Four spins coupled to one boson mode

X and Z are Pauli matrices, a string is a product of them, and a annihilates a boson. Enclose the lowest eigenvalue E₀ of
  (a) H = −4X₁ − 4X₂ − 2X₃ − X₄ + 4a†a + (a + a†)(2Z₁ + Z₂ + 2Z₃ + Z₄)
  (b) H = −3X₁ − 2X₂ − 4X₃ − 3X₄ + a†a + (a + a†)(Z₁ + Z₂ + Z₃ + Z₄)
  (c) H = −3X₁ − 3X₂ − 3X₃ − 2X₄ + a†a + (a + a†)(Z₁ + Z₂ + Z₃ + Z₄)

Bounds are rounded outwards (lower ones down, upper ones up). Percentages come from the rounded numbers as printed.

(a) A mode of frequency ω that couples to a spin operator Q has ωa†a + (a + a†)Q = ω(a + Q/ω)†(a + Q/ω) − Q²/ω. The first term is nonnegative, and is dropped. Here Q²/ω is
  (2Z₁ + Z₂ + 2Z₃ + Z₄)²/4 = 5/2 + Z₁Z₂ + 2Z₁Z₃ + Z₁Z₄ + Z₂Z₃ + (1/2)Z₂Z₄ + Z₃Z₄, for a
so H ≥ −5/2 + K, with K = −4X₁ − 4X₂ − 2X₃ − X₄ − Z₁Z₂ − 2Z₁Z₃ − Z₁Z₄ − Z₂Z₃ − (1/2)Z₂Z₄ − Z₃Z₄. On any set of mutually anticommuting strings P, Σ⟨P⟩² ≤ 1, because the operator Σ⟨P⟩P has the mean Σ⟨P⟩² and squares to that same number. These inequalities can be added with weights. The weighted sets
  1 × {X₁, Z₁Z₂}
  4 × {X₂, Z₁Z₂}
  8 × {X₁, Z₁Z₃}
  1 × {X₃, Z₁Z₃}
  5 × {X₂, Z₂Z₃}
  2 × {X₁, Z₁Z₄}
  3 × {X₄, Z₁Z₄}
  2 × {X₂, Z₂Z₄}
  5 × {X₃, Z₃Z₄}
add up to 11⟨X₁⟩² + 11⟨X₂⟩² + 6⟨X₃⟩² + 3⟨X₄⟩² + 5⟨Z₁Z₂⟩² + 9⟨Z₁Z₃⟩² + 5⟨Z₁Z₄⟩² + 5⟨Z₂Z₃⟩² + 2⟨Z₂Z₄⟩² + 5⟨Z₃Z₄⟩² ≤ 31. By Cauchy–Schwarz, with each squared coupling divided by its coefficient in that sum,
  ⟨K⟩² ≤ 31·(16/11 + 16/11 + 4/6 + 1/3 + 1/5 + 4/9 + 1/5 + 1/5 + (1/4)/2 + 1/5) = 647993/3960,
so E₀ ≥ −15.2920.

For an upper bound, give the spins (⟨Z⟩, ⟨X⟩) = (−0.8, 0.6), (−0.6, 0.8), (−0.96, 0.28), (−0.96, 0.28), so that ⟨Q⟩ is −5.08 for a. A coherent state with a = −⟨Q⟩/ω adds −⟨Q⟩²/ω, and ⟨H⟩ = −4·0.6 − 4·0.8 − 2·0.28 − 0.28 − 0.25·25.8064 = −12.8916.

Hence −15.2920 ≤ E₀ ≤ −12.8916, a gap of 19% of the trial energy's depth below the mean over all spin states with no bosons (at 0). Numerically (uncertified) E₀ ≈ −13.3710, so the lower bound has 80% of the slack.

(b) Here Q²/ω is
  (Z₁ + Z₂ + Z₃ + Z₄)²/1 = 4 + 2Z₁Z₂ + 2Z₁Z₃ + 2Z₁Z₄ + 2Z₂Z₃ + 2Z₂Z₄ + 2Z₃Z₄, for a
so H ≥ −4 + K, with K = −3X₁ − 2X₂ − 4X₃ − 3X₄ − 2Z₁Z₂ − 2Z₁Z₃ − 2Z₁Z₄ − 2Z₂Z₃ − 2Z₂Z₄ − 2Z₃Z₄. The weighted sets
  2 × {X₁, Z₁Z₂}
  1 × {X₁, Z₁Z₃}
  1 × {X₃, Z₁Z₃}
  1 × {X₂, Z₂Z₃}
  1 × {X₃, Z₂Z₃}
  2 × {X₄, Z₁Z₄}
  1 × {X₂, Z₂Z₄}
  1 × {X₄, Z₂Z₄}
  2 × {X₃, Z₃Z₄}
add up to 3⟨X₁⟩² + 2⟨X₂⟩² + 4⟨X₃⟩² + 3⟨X₄⟩² + 2⟨Z₁Z₂⟩² + 2⟨Z₁Z₃⟩² + 2⟨Z₁Z₄⟩² + 2⟨Z₂Z₃⟩² + 2⟨Z₂Z₄⟩² + 2⟨Z₃Z₄⟩² ≤ 12. By Cauchy–Schwarz,
  ⟨K⟩² ≤ 12·(9/3 + 4/2 + 16/4 + 9/3 + 4/2 + 4/2 + 4/2 + 4/2 + 4/2 + 4/2) = 288,
so E₀ ≥ −4 − 12√2 ≥ −20.9706.

For an upper bound, give the spins (⟨Z⟩, ⟨X⟩) = (−0.96, 0.28), (−0.96, 0.28), (−0.8, 0.6), (−0.96, 0.28), so that ⟨Q⟩ is −3.68 for a. Then ⟨H⟩ = −3·0.28 − 2·0.28 − 4·0.6 − 3·0.28 − 13.5424 = −18.1824.

Hence −20.9706 ≤ E₀ ≤ −18.1824, a gap of 15% of the trial energy's depth below the mean over all spin states with no bosons (at 0). Numerically E₀ ≈ −18.3938, so the lower bound has 92% of the slack.

(c) Here Q²/ω is
  (Z₁ + Z₂ + Z₃ + Z₄)²/1 = 4 + 2Z₁Z₂ + 2Z₁Z₃ + 2Z₁Z₄ + 2Z₂Z₃ + 2Z₂Z₄ + 2Z₃Z₄, for a
so H ≥ −4 + K, with K = −3X₁ − 3X₂ − 3X₃ − 2X₄ − 2Z₁Z₂ − 2Z₁Z₃ − 2Z₁Z₄ − 2Z₂Z₃ − 2Z₂Z₄ − 2Z₃Z₄. The weighted sets
  3 × {X₁, Z₁Z₂}
  2 × {X₁, Z₁Z₃}
  1 × {X₃, Z₁Z₃}
  2 × {X₂, Z₂Z₃}
  1 × {X₃, Z₂Z₃}
  3 × {X₄, Z₁Z₄}
  3 × {X₂, Z₂Z₄}
  3 × {X₃, Z₃Z₄}
add up to 5⟨X₁⟩² + 5⟨X₂⟩² + 5⟨X₃⟩² + 3⟨X₄⟩² + 3⟨Z₁Z₂⟩² + 3⟨Z₁Z₃⟩² + 3⟨Z₁Z₄⟩² + 3⟨Z₂Z₃⟩² + 3⟨Z₂Z₄⟩² + 3⟨Z₃Z₄⟩² ≤ 18. By Cauchy–Schwarz,
  ⟨K⟩² ≤ 18·(9/5 + 9/5 + 9/5 + 4/3 + 4/3 + 4/3 + 4/3 + 4/3 + 4/3 + 4/3) = 1326/5,
so E₀ ≥ −20.2850.

For an upper bound, give the spins (⟨Z⟩, ⟨X⟩) = (0.96, 0.28), (0.96, 0.28), (0.96, 0.28), (0.96, 0.28), so that ⟨Q⟩ is 3.84 for a. Then ⟨H⟩ = −3·0.28 − 3·0.28 − 3·0.28 − 2·0.28 − 14.7456 = −17.8256.

Hence −20.2850 ≤ E₀ ≤ −17.8256, a gap of 14% of the trial energy's depth below the mean over all spin states with no bosons (at 0). Numerically E₀ ≈ −17.9632, so the lower bound has 94% of the slack.